Moment hierarchy for the spin-1/2 Heisenberg model on a modulated body-centred cubic lattice, J = (0.5, 0.6, −1, 0.8)

Spins 1/2 sit on an infinite body-centred cubic lattice with a periodic pattern of couplings. Its 3D cell has three sites (A1, A2, B), and A2(1,1,0) is A2 shifted by (1,1,0) cells. Each cell's twelve bonds form four symmetry classes:
class 1, J₁ = 0.5: A1–A2, A1–A2(1,1,0) (making chains)
class 2, J₂ = 0.6: A1–B, A1–B(1,1,0), A2–B(0,0,−1), A2–B(−1,−1,−1) (making one-dimensional strands)
class 3, J₃ = −1: A1–A1(1,0,0), A1–A1(0,1,0), A2–A2(1,0,0), A2–A2(0,1,0) (making sheets)
class 4, J₄ = 0.8: B–B(1,0,0), B–B(0,1,0) (making sheets)
H = Σ J Sᵢ·Sⱼ counts each bond once, with ħ = 1. Bound the ground-state energy per site, e.

Bounds and proved ranges are rounded outwards (lower ends down, upper ends up). Gaps and percentages come from the printed numbers.

Let c₁, c₂, c₃, c₄ be the means of ⟨S·S⟩ over each class. Then e = (1/3)c₁ + 0.8 c₂ − (4/3)c₃ + (8/15)c₄. Adding angular momenta shows −c₃ ≥ −1/4 on a bond, 2c₁ + 2c₂ ≥ −3/2 on a four-arm star (A1, A2, B, A2(1,1,0), B(1,1,0)), 4c₄ ≥ −3/2 on a four-arm star (B, B(1,0,0), B(−1,0,0), B(0,1,0), B(0,−1,0)) and 4c₂ + 4c₄ ≥ −5/2 on an eight-arm star. Multiplying by 4/3, 1/6, 1/60 and 7/60 and summing gives e ≥ −0.9000.

Any state bounds e from above. These repeat a unit along the given cell vectors, perhaps with commuting or disjoint gates on top, so that interval arithmetic can evaluate them on the infinite lattice.
optimized unit | repeated by | e ≤
six unentangled spins | (1,1,0) (1,0,1) (1,−1,0) | −0.565 + 10⁻⁶
six spins with 24 commuting gates exp(−iθSᶻSᶻ), one a bond, in local axes | (1,1,0) (1,0,1) (1,−1,0) | −0.6158
one 16-site and one 8-site cluster | (3,1,0) (1,3,0) (1,1,1) | −0.5948
one 12-site cluster joined by three 4-site gates | (2,0,0) (1,0,1) (0,2,0) | −0.6164

The matrix ⟨P†Q⟩ over any list of operators is positive semidefinite in every state. A ground state averaged over symmetries keeps its energy, so entries can be equated under translations and 8 point operations, and many vanish or coincide by spin symmetries and time reversal. Optimizing over the remaining entries, or moments, is a semidefinite program, whose dual certificate is verified in interval arithmetic. Lists are centred on A1 and B, with 1 included, and reach is the sum of an operator's sites' distances from the centre, in bonds. For example, with A1, A2, B as sites 0 to 2, the matrix's real part, summed over components, includes
P \ Q | S₀ | S₁ | S₂ | iS₀×S₁ | iS₀×S₂
S₀ | 3/4 | c₁ | c₂ | −c₁ | −c₂
S₁ | c₁ | 3/4 | ⟨S₁·S₂⟩ | c₁ | 0
S₂ | c₂ | ⟨S₁·S₂⟩ | 3/4 | 0 | c₂
iS₀×S₁ | −c₁ | c₁ | 0 | 3/8 − (1/2)c₁ | (1/2)⟨S₁·S₂⟩
iS₀×S₂ | −c₂ | 0 | c₂ | (1/2)⟨S₁·S₂⟩ | 3/8 − (1/2)c₂

rung | operators added (how many at each centre) | moments | e ≥ | relative gap to −0.6164 | uncertified c₁, c₂, c₃, c₄ | seconds
1 | Sᵢ to reach 1 (9+9) | 18 | −1.7996 | 192% | −0.75, −0.36, 0.72, −0.56 | <0.1
2 | Sᵢ to reach 2 (35+35) | 76 | −1.7996 | 192% | −0.75, −0.36, 0.72, −0.56 | <0.1
3 | Sᵢ·Sⱼ on bonds to reach 1 (8+8) | 76 | −0.8523 | 38% | −0.44, −0.27, 0.21, −0.39 | <0.1
4 | Sᵢ×Sⱼ on bonds to reach 1 (8+8) | 76 | −0.7403 | 20% | −0.36, −0.21, 0.23, −0.27 | <0.1
5 | rank-2 SᵢSⱼ on bonds to reach 1 (8+8) | 76 | −0.7403 | 20% | −0.36, −0.21, 0.23, −0.27 | <0.1
6 | products of spins two steps apart to reach 2 (162+162) | 967 | −0.7075 | 15% | −0.34, −0.19, 0.23, −0.27 | 0.9
7 | three-spin products to reach 2 (112+112) | 967 | −0.7066 | 15% | −0.34, −0.18, 0.23, −0.28 | 2
8 | Sᵢ to reach 3 (91+91); Sᵢ·Sⱼ on bonds to reach 3 (64+64); Sᵢ×Sⱼ on bonds to reach 3 (64+64) | 4223 | −0.6914 | 12% | −0.33, −0.17, 0.23, −0.27 | 33
Rank 2 is the symmetric traceless part of the tensor product, and pairs two steps apart get all three products. Three-spin products live on connected triples, as Sᵢ(Sⱼ·Sₖ) and Sᵢ·(Sⱼ×Sₖ). The levels of a four-arm star require 4c₄ ≥ −1.5, but rungs 1, 2 and 3 have −2.24, −2.24 and −1.56. Rung 4 has −1.08.

Starting from rung 7's −0.7066, each group of operators is either dropped or extended by one shell, and the extensions' gains were used to choose rung 8:
operators | e ≥ if dropped | next reach (how many) | moments | e ≥ if extended
Sᵢ | −0.7073 | 3 (91+91) | 2973 | −0.6964
Sᵢ·Sⱼ on bonds | −0.7066 | 3 (64+64) | 1818 | −0.7028
Sᵢ×Sⱼ on bonds | −0.7068 | 3 (64+64) | 2588 | −0.6957
rank-2 SᵢSⱼ on bonds | −0.7066 | not run | – | –
products of spins two steps apart | −0.7246 | not run | – | –
three-spin products | −0.7075 | not run | – | –
Dropping products of spins two steps apart costs most, 0.018 or 20% of that rung's gap. Of the extensions that were run, that of Sᵢ×Sⱼ on bonds gains most, 0.0109 or 12% of that rung's gap. Adding Sᵢ·Sⱼ on bonds gained 0.9473 at first, but none of that is lost by dropping them now.

Rung 8 raises the −0.9000 worked out above to −0.6914, with a separate certificate that isn't printed. So −0.6914 ≤ e ≤ −0.6164, which is 0.0514 to 0.1264 below the unentangled state's −0.565. Diagonalizing 18 sites with periods (2,2,0) (2,−1,0) (1,0,1) gives an uncertified −0.6065, which the upper bound rules out for the infinite lattice. Minimizing and maximizing a mean under rung 7 and e ≤ −0.6164 bounds it too.
symmetry-averaged mean | rung 8, uncertified | best trial state | proved range
c₁ | −0.327 | −0.287 | −0.451 to −0.037
c₂ | −0.168 | −0.046 | −0.358 to 0.022
c₃ | 0.228 | 0.234 | not run
c₄ | −0.272 | −0.323 | −0.362 to 0.093
S·S on A1–A2(1,0,0) (2 steps) | −0.264 | not run | −0.417 to 0.036
S·S on A1–B(1,0,0) (2 steps) | −0.040 | not run | −0.248 to 0.140
S·S on A1–A2(2,0,0) (3 steps) | −0.250 | not run | −0.443 to 0.221
S·S on A1–A2(−1,−1,0) (3 steps) | −0.255 | not run | not run
S·S on A1–A2(2,0,1) (4 steps) | 0.252 | not run | not run

At other values of J₂, rung 7 and a state with commuting gates, its repeating unit and angles chosen afresh for each row, give these bounds, beside the rung's uncertified means:
J₂ | e ≥ | e ≤ | relative gap | c₁ | c₂ | c₃ | c₄ | S·S on A1–A2(1,0,0)
0 | −0.6349 | −0.5963 | 6.5% | −0.35 | 0.00 | 0.24 | −0.36 | −0.29
0.2 | −0.6428 | −0.5983 | 7.4% | −0.35 | −0.06 | 0.24 | −0.35 | −0.29
0.4 | −0.6662 | −0.6046 | 10% | −0.35 | −0.12 | 0.24 | −0.32 | −0.28
0.8 | −0.7632 | −0.6327 | 21% | −0.32 | −0.24 | 0.21 | −0.21 | −0.25
1 | −0.8334 | −0.7189 | 16% | −0.31 | −0.28 | 0.20 | −0.15 | −0.23
1.4 | −1.0014 | −0.9003 | 11% | −0.28 | −0.34 | 0.19 | −0.04 | −0.22